Free fermions in disguise: an open chain of seven spins with multi-spin terms

Each site has a spin ½ with Pauli matrices X, Y, Z, and a string is a product of these. Enclose the lowest eigenvalue E₀ of
  (a) H = −2X₁ − Z₁X₂ − 2Z₁Z₂X₃ − 2Z₂Z₃X₄ − Z₄X₅ − Z₅X₆ − Z₅Z₆X₇
  (b) H = −3X₁ − 2Z₁X₂ − 2Z₁Z₂X₃ − Z₂Z₃X₄ − 2Z₄X₅ − 2Z₅X₆ − Z₅Z₆X₇
  (c) H = −2X₁ − 2Z₁X₂ − 2Z₁Z₂X₃ − 2Z₂Z₃X₄ − Z₄X₅ − Z₅X₆ − Z₅Z₆X₇
  (d) H = −X₁ − Z₁X₂ − Z₁Z₂X₃ − 2Z₂Z₃X₄ − 2Z₄X₅ − Z₅X₆ − 2Z₅Z₆X₇

Bounds, including intermediate ones, are rounded outwards (lower ones down, upper ones up). Percentages come from the rounded numbers as printed.

(a) A sum Σ aP of mutually anticommuting strings squares to Σ a², so it is at least −√(Σ a²). Splitting the terms into such groups,
  −2X₁ − Z₁X₂ − 2Z₁Z₂X₃ ≥ −√(4 + 1 + 4) = −3
  −2Z₂Z₃X₄ − Z₄X₅ ≥ −√(4 + 1) = −√5
  −Z₅X₆ − Z₅Z₆X₇ ≥ −√(1 + 1) = −√2
and E₀ ≥ −3 − √2 − √5 ≥ −6.6503.

Among earlier terms, the j-th anticommutes with just those from number k on, where k = 1, 1, 2, 4, 5, 5 for j = 2 to 7. As k never falls, the anticommutation graph is a unit interval graph, with no claw and no chordless cycle beyond triangles. By the theorem of Fendley and of Elman, Chapman and Flammia, the levels are then all the sums Σ ±ε, where the 1/ε² are the roots of Q(u), the sum over commuting subsets of terms of Π(−u·coefficient²). Let Qⱼ be Q for the first j terms. A subset either omits the j-th term or omits its neighbours. From Q₀ = 1,
  Q₁ = Q₀ − 4uQ₀ = 1 − 4u
  Q₂ = Q₁ − uQ₀ = 1 − 5u
  Q₃ = Q₂ − 4uQ₀ = 1 − 9u
  Q₄ = Q₃ − 4uQ₁ = 1 − 13u + 16u²
  Q₅ = Q₄ − uQ₃ = 1 − 14u + 25u²
  Q₆ = Q₅ − uQ₄ = 1 − 15u + 38u² − 16u³
  Q₇ = Q₆ − uQ₄ = 1 − 16u + 51u² − 32u³
So x = ε² is a root of x³ − 16x² + 51x − 32:
  0.91 < ε < 0.92, where it goes from about −0.17 to 0.31
  1.79 < ε < 1.8, where it goes from about 0.043 to −0.71
  3.45 < ε < 3.46, where it goes from about −5.5 to 1.2

Hence E₀ ≥ −0.92 − 1.8 − 3.46 = −6.18 and E₀ ≤ −6.150, with a gap of at least 1.82 to the next distinct level. Numerically (uncertified) E₀ ≈ −6.1623, so the first bound was 7.9% too low.

(b) Grouping the terms,
  −3X₁ − 2Z₁X₂ − 2Z₁Z₂X₃ ≥ −√(9 + 4 + 4) = −√17
  −2Z₄X₅ − 2Z₅X₆ − Z₅Z₆X₇ ≥ −√(4 + 4 + 1) = −3
  −Z₂Z₃X₄ ≥ −1
and E₀ ≥ −4 − √17 ≥ −8.1232.

From Q₀ = 1,
  Q₁ = Q₀ − 9uQ₀ = 1 − 9u
  Q₂ = Q₁ − 4uQ₀ = 1 − 13u
  Q₃ = Q₂ − 4uQ₀ = 1 − 17u
  Q₄ = Q₃ − uQ₁ = 1 − 18u + 9u²
  Q₅ = Q₄ − 4uQ₃ = 1 − 22u + 77u²
  Q₆ = Q₅ − 4uQ₄ = 1 − 26u + 149u² − 36u³
  Q₇ = Q₆ − uQ₄ = 1 − 27u + 167u² − 45u³
So x = ε² is a root of x³ − 27x² + 167x − 45 = (x − 9)(x² − 18x + 5):
  ε² = 9, so ε = 3
  ε² = 9 − 2√19, so 0.531 < ε < 0.532
  ε² = 9 + 2√19, so 4.209 < ε < 4.21

Hence E₀ ≥ −0.532 − 3 − 4.21 = −7.742 and E₀ ≤ −7.740, with a gap of at least 1.062 to the next distinct level. Numerically E₀ ≈ −7.7405, so the first bound was 4.9% too low.

(c) Grouping the terms,
  −2X₁ − 2Z₁X₂ − 2Z₁Z₂X₃ ≥ −√(4 + 4 + 4) = −2√3
  −2Z₂Z₃X₄ − Z₄X₅ ≥ −√(4 + 1) = −√5
  −Z₅X₆ − Z₅Z₆X₇ ≥ −√(1 + 1) = −√2
and E₀ ≥ −√2 − 2√3 − √5 ≥ −7.1144.

From Q₀ = 1,
  Q₁ = Q₀ − 4uQ₀ = 1 − 4u
  Q₂ = Q₁ − 4uQ₀ = 1 − 8u
  Q₃ = Q₂ − 4uQ₀ = 1 − 12u
  Q₄ = Q₃ − 4uQ₁ = 1 − 16u + 16u²
  Q₅ = Q₄ − uQ₃ = 1 − 17u + 28u²
  Q₆ = Q₅ − uQ₄ = 1 − 18u + 44u² − 16u³
  Q₇ = Q₆ − uQ₄ = 1 − 19u + 60u² − 32u³
So x = ε² is a root of x³ − 19x² + 60x − 32:
  0.81 < ε < 0.82, where it goes from about −0.53 to 0.058
  1.77 < ε < 1.78, where it goes from about 0.24 to −0.83
  3.89 < ε < 3.9, where it goes from about −9.7 to 3.8

Hence E₀ ≥ −0.82 − 1.78 − 3.9 = −6.5 and E₀ ≤ −6.470, with a gap of at least 1.62 to the next distinct level. Numerically E₀ ≈ −6.4885, so the first bound was 9.6% too low.

(d) Grouping the terms,
  −Z₁X₂ − Z₁Z₂X₃ − 2Z₂Z₃X₄ ≥ −√(1 + 1 + 4) = −√6
  −2Z₄X₅ − Z₅X₆ − 2Z₅Z₆X₇ ≥ −√(4 + 1 + 4) = −3
  −X₁ ≥ −1
and E₀ ≥ −4 − √6 ≥ −6.4495.

From Q₀ = 1,
  Q₁ = Q₀ − uQ₀ = 1 − u
  Q₂ = Q₁ − uQ₀ = 1 − 2u
  Q₃ = Q₂ − uQ₀ = 1 − 3u
  Q₄ = Q₃ − 4uQ₁ = 1 − 7u + 4u²
  Q₅ = Q₄ − 4uQ₃ = 1 − 11u + 16u²
  Q₆ = Q₅ − uQ₄ = 1 − 12u + 23u² − 4u³
  Q₇ = Q₆ − 4uQ₄ = 1 − 16u + 51u² − 20u³
So x = ε² is a root of x³ − 16x² + 51x − 20:
  0.67 < ε < 0.68, where it goes from about −0.24 to 0.26
  1.92 < ε < 1.93, where it goes from about 0.67 to −0.35
  3.43 < ε < 3.44, where it goes from about −6.2 to 0.076

Hence E₀ ≥ −0.68 − 1.93 − 3.44 = −6.05 and E₀ ≤ −6.020, with a gap of at least 1.34 to the next distinct level. Numerically E₀ ≈ −6.0413, so the first bound was 6.8% too low.